Inner projections for two electrons on a 3-sphere, with screened Coulomb repulsion

Two electrons on the surface of a 3-sphere in ℝ⁴ have H = −½(∇₁² + ∇₂²) + V, with V = 3/(r + r³) along the chord r, for unit radius. E is the lowest level of symmetry ¹S, whose states are functions of r alone.

Bounds are rounded outwards (lower ones down, upper ones up). Gaps come from the printed numbers.

Write the state as f(r) times the free state with orbital momenta 0 and 0. On f, H = K + V, and means ⟨…⟩ have the weight r²(4 − r²)^(1/2) on [0, 2]. Here Krᵏ = ¼k(k + 4) rᵏ − k(k + 1) rᵏ⁻², so Kr = −2/r + (5/4)r and Kr² = −6 + 3r². Its levels are 0, 3, 8, … ⟨Krᵏ⟩ = 0 and ⟨r⟩ = μ = (64/15)/π ≈ 1.358122 give ⟨r⁻¹⟩ = (5/8)μ, ⟨r²⟩ = 2, ⟨r³⟩ = (16/7)μ, ⟨r⁴⟩ = 5, ⟨r⁵⟩ = (128/21)μ, ⟨r⁶⟩ = 14 and ⟨r⁷⟩ = (4096/231)μ.

Schwarz's inequality gives V ≥ |g⟩⟨g|/⟨g²/V⟩ for any g. Choosing g = (K − ε)f makes this weaker repulsion solvable: it lifts as many of K's levels above ε as the quadratic form G = ⟨fg⟩ + ⟨g²/V⟩ has negative directions. Try f = 1 + (3/2)r, with Kf = −3/r + (15/8)r and 1/V = (r + r³)/3:
⟨f²⟩ = ⟨1 + 3r + (9/4)r²⟩ = 1 + 3μ + 9/2 = 11/2 + 3μ
⟨f Kf⟩ = ⟨−3/r − 9/2 + (15/8)r + (45/16)r²⟩ = −(15/8)μ − 9/2 + (15/8)μ + 45/8 = 9/8
⟨(r + r³)f²⟩ = ⟨r + 3r² + (13/4)r³ + 3r⁴ + (9/4)r⁵⟩ = μ + 6 + (52/7)μ + 15 + (96/7)μ = 21 + (155/7)μ
⟨(r + r³)f Kf⟩ = ⟨−3 − (9/2)r − (9/8)r² − (27/16)r³ + (15/8)r⁴ + (45/16)r⁵⟩ = 33/8 + (123/14)μ
⟨(r + r³)(Kf)²⟩ = ⟨9/r − (9/4)r − (495/64)r³ + (225/64)r⁵⟩ = (45/8)μ − (9/4)μ − (495/28)μ + (150/7)μ = (57/8)μ.
So G ≈ 4.3505 − 20.279ε + 17.024ε², negative from 0.281 to 0.911. Hence E ≥ 0.910.

At ε = 0.916, one level must be lifted:
f = 1 + 2.5r + 0.017r²
g = −5/r − 1.018 + 0.835r + 0.035428r²
⟨fg⟩ ≈ ⟨−5/r − 13.518 − 1.795r + 2.1056r² + 0.10277r³ + 0.00060228r⁴⟩ ≈ −15.6667
⟨g²/V⟩ ≈ ⟨8.3333/r + 3.3933 + 5.8954r + 2.7086r² − 2.2295r³ − 0.66506r⁴ + 0.20878r⁵ + 0.019722r⁶ + 0.00041838r⁷⟩ ≈ 15.6589.
G ≈ −0.0078 < 0, so E ≥ 0.916. Bazley's projection on 1, 2, 4, 8 and 16 of K's eigenfunctions gives 0.672, 0.864, 0.9100, 0.9158 and 0.91682.

Building f from the first n of 1, r, r², …, with Rayleigh–Ritz in the same, encloses E. Gaps are relative to V's shift of this level, about 0.917.
n | lower | upper | gap | time
2 | 0.91635 | 0.91733 | 0.11% | 10 ms
3 | 0.91638 | 0.91724 | 0.094% | 20 ms
4 | 0.91701 | 0.91712 | 0.012% | 20 ms
6 | 0.91711021 | 0.91711074 | 5.8×10⁻⁵% | 20 ms
8 | 0.9171106985 | 0.9171107064 | 8.6×10⁻⁷% | 40 ms
So 0.9171106985 ≤ E ≤ 0.9171107064.